Two-mode Rabi model: lowest level of a sector

A doublet (σz = ±1, σ₊ = σ₋† = |↑⟩⟨↓|) couples to untruncated oscillators a and b. In units of a's quantum,
H = a†a + 0.5b†b + 0.5σz + 0.3(ab + a†b†)(σ₊ + σ₋).
Enclose the lowest energy E among the states that H connects to |0,0,↓⟩ (no quanta in a, none in b).

Bounds are rounded outwards (lower ones down, upper ones up). Gaps, misses and percentage errors come from the printed numbers.

abσ₊ annihilates |0,0,↓⟩, and a†b†σ₊ and a†b†σ₋ alternately generate |0,0,↓⟩, |1,1,↑⟩, |2,2,↓⟩, |3,3,↑⟩, |4,4,↓⟩, …. In this chain d(n) = ⟨n|H|n⟩ and β(n) = ⟨n−1|H|n⟩², counting sites from 0.
|2j,2j,↓⟩: d(2j) = 2j + 0.5(2j) − 0.5 = 3j − 0.5, β(2j) = 0.09(2j)².
|2j+1,2j+1,↑⟩: d(2j+1) = (2j+1) + 0.5(2j+1) + 0.5 = 3j + 2, β(2j+1) = 0.09(2j+1)².
Thus d = −0.5, 2, 2.5, 5, 5.5, 8, 8.5, 11, … and β = 0, 0.09, 0.36, 0.81, 1.44, 2.25, 3.24, 4.41, ….

For any weight q > 0, a link can lower the energy by at most qψ(n)² + (β/q)ψ(n−1)², by a completed square. So H ≥ diag R, with R(n) = d(n) − q(n) − β(n+1)/q(n+1) and q(0) = 0. The weights q(2j) = 1.25(2j) and q(2j+1) = 1.25(2j+1) give
R(2j) = 3j − 0.5 − 1.25(2j) − 0.072(2j+1) = 0.356j − 0.572,
R(2j+1) = 3j + 2 − 1.25(2j+1) − 0.072(2j+2) = 0.356j + 0.606.
So R = −0.572, 0.606, −0.216, 0.962, 0.14, … and E ≥ R(0) = −0.572.

Now keep sites 0 to 3 exact. Beyond site 3, R(n) ≥ R(4) = 0.14 ≥ x = −0.5375, so there the pivots of H − x, eliminated inwards by p(n) = d(n) − x − β(n+1)/p(n+1), are at least q(n). From q(4) = 5, rounding down:
p(3): 5.5375 − 1.44/5 → 5.2495
p(2): 3.0375 − 0.81/5.2495 → 2.8831
p(1): 2.5375 − 0.36/2.8831 → 2.4126
p(0): 0.0375 − 0.09/2.4126 → 0.0001
All are positive, so E ≥ −0.5375. The state ψ = (200, −25, 5, −1) has Σψ² = 40651 and Σdψ² = −20000 + 1250 + 62.5 + 5 = −18682.5, and the links subtract 2(5000√0.09 + 125√0.36 + 5√0.81) ≥ 3159, so ⟨H⟩ ≤ (−18682.5 − 3159)/40651 ≤ −0.5372.

The coupling lowers the level by S = d(0) − E ≈ 0.0373. Each row is a separate certificate, whose pivots keep more digits than the worked ones.
last site kept | lower (pivots) | upper (chain cut there) | gap/S | time
1 | −0.5377 | −0.5354 | 0.062 | 3 ms
2 | −0.53735 | −0.53721 | 0.0038 | 3 ms
3 | −0.5373067 | −0.5373014 | 1.4e-4 | 4 ms
4 | −0.53730602 | −0.53730572 | 8.0e-6 | 5 ms
5 | −0.537305947 | −0.537305935 | 3.2e-7 | 4 ms

The bound −0.572 misses by 93% of S, of which 52% is ⟨R⟩ − R(0) and 48% the dropped squares. Uncertified, ⟨a†a⟩ ≈ 0.0166, ⟨b†b⟩ ≈ 0.0166 and ⟨σz⟩ ≈ −0.970.

Second-order perturbation theory about site 0 gives −0.5 − 0.09/2.5 ≈ −0.53600, which is too high by 3.5% of S. Fourth order adds (0.09/2.5²)(0.09/2.5 − 0.36/3) ≈ −0.00121, and the sum, −0.53721, is too high by 0.26% of S. Without the odd links (rotating-wave approximation) the lowest level is the unpaired |0,0,↓⟩, at −0.5, which is too high by 100% of S.

With the couplings scaled by λ, new round weights, and the miss and S taken from each row's upper bound:
λ | bound from the least R | E | its miss/S
0.25 | −0.50450 | [−0.50226, −0.50225] | 100%
0.5 | −0.51800 | [−0.50908, −0.50907] | 98%
1.5 | −0.6620 | [−0.5884, −0.5883] | 83%
2 | −0.800 | [−0.673, −0.672] | 74%